The spin of five strongly repelling electrons on a seven-dot piece of the triangular lattice

The dots, with one orbital each, lie on a triangular grid:

 1   2
   3   4   5
 6   7

The 10 nearest-neighbour bonds are 1–2–3–4–5, 6–7, 1–3, 2–4, 3–6, 3–7 and 4–7. The Hamiltonian is H = −t Σ hᵢⱼ + U Σ nᵢ↑nᵢ↓, where hᵢⱼ = Σσ (c†ᵢσ cⱼσ + h.c.) hops along a bond. Here t = 1, so energies are in units of t.

This finite Hubbard model holds five electrons, and E(S) is its lowest energy with total spin S. Which spin does the ground state have at large U, and from which U on can that be proved?

Each U that suffices for the proof is rounded up, as are bounds marked ≤. Ratios come from the printed numbers.

The one-electron levels are −3.2814, −1, −0.7719, 0.5125, 1, 1.5408 and 2. The fully polarized state fills the lowest five, for an energy of −3.5408 at any U. Let T be the hopping, P project on states with no doubly occupied dot, and Q = 1 − P. At U = ∞ only PTP is left.

S | multiplets in P | in Q | lowest of T | lowest of PTP
1/2 | 105 | 385 | −9.3347 | −4.5838
3/2 | 84 | 140 | −7.8222 | −4.4637
5/2 | 21 | 0 | −3.5408 | −3.5408

The doublet wins at U = ∞, and since that state feels no repulsion, its energy E* ≈ −4.5838 is an upper bound at every U. For another spin, let γ be the height of PTP above E*, and κ the depth of T below E*, so that Q(H − E*)Q ≥ U − κ. With B = QTP, the Schur complement shows that this spin lies above E* once U > κ + ‖B(PTP − E*)⁻¹B†‖, and more crudely once U > κ + ‖B‖²/γ. For S = 3/2 the crude value is about 3.2384 + 15.71/0.1201. Keeping all of QHQ gives the exact U at which the spin passes E*. Each value is rounded up and verified (0.05 s in all), and covers every larger U. S = 5/2 has no states in Q, and stays above E*.

S | κ | γ | ‖B‖² | U that suffices: crude | with the resolvent | with all of QHQ
3/2 | 3.2384 | 0.1201 | 15.71 | 135 | 121 | 115

So the ground state is a doublet for every U ≥ 115. The crude test asks for 1.17 times that, and the resolvent for 1.05 times. The doublet's own energy is lower at finite U, and an upper bound found at one U holds for all smaller U. Using it in place of E* extends the proof a step at a time.

from U | E(1/2) ≤ | first other spin to reach it | proved down to U
115 | −4.7323 | 3/2 | 50.2
50.2 | −4.9172 | 3/2 | 28.9
28.9 | −5.1466 | 3/2 | 18.4
18.4 | −5.4322 | 3/2 | 12.1
12.1 | −5.7968 | 3/2 | 7.86
7.86 | −6.2748 | 3/2 | 4.75
4.75 | −6.9247 | 3/2 | 2.22
2.22 | −7.8798 | none | 0

Together these prove S = 1/2 for all U ≥ 0. Uncertified values of E(S) − E*, for the spins that depend on U, are:

U | S = 1/2 | S = 3/2
5 | −2.273 | −1.641
10 | −1.412 | −1.001
20 | −0.788 | −0.512
50 | −0.335 | −0.149
100 | −0.170 | −0.017
200 | −0.086 | 0.051
500 | −0.035 | 0.092

Other electron numbers N < 7 go the same way. Near ties at U = ∞ are left undecided.

N | E* | other S | κ | γ | ‖B‖² | U with the resolvent | with all of QHQ
2 | −5.1560 (S = 0) | 1 | −0.8746 | 0.8746 | 0.00 | 0 | 0
3 | −5.5061 (S = 1/2) | 3/2 | −0.4528 | 0.4528 | 0.00 | 0 | 0
4 | −5.4552 (S = 1) | 0 | 3.1076 | 0.0395 | 19.87 | 321 | 314
4 | the same | 2 | −0.9144 | 0.9144 | 0.00 | 0 | 0
6 | −2.850 (S = 0 or 1, within 0.01) | – | – | – | – | – | –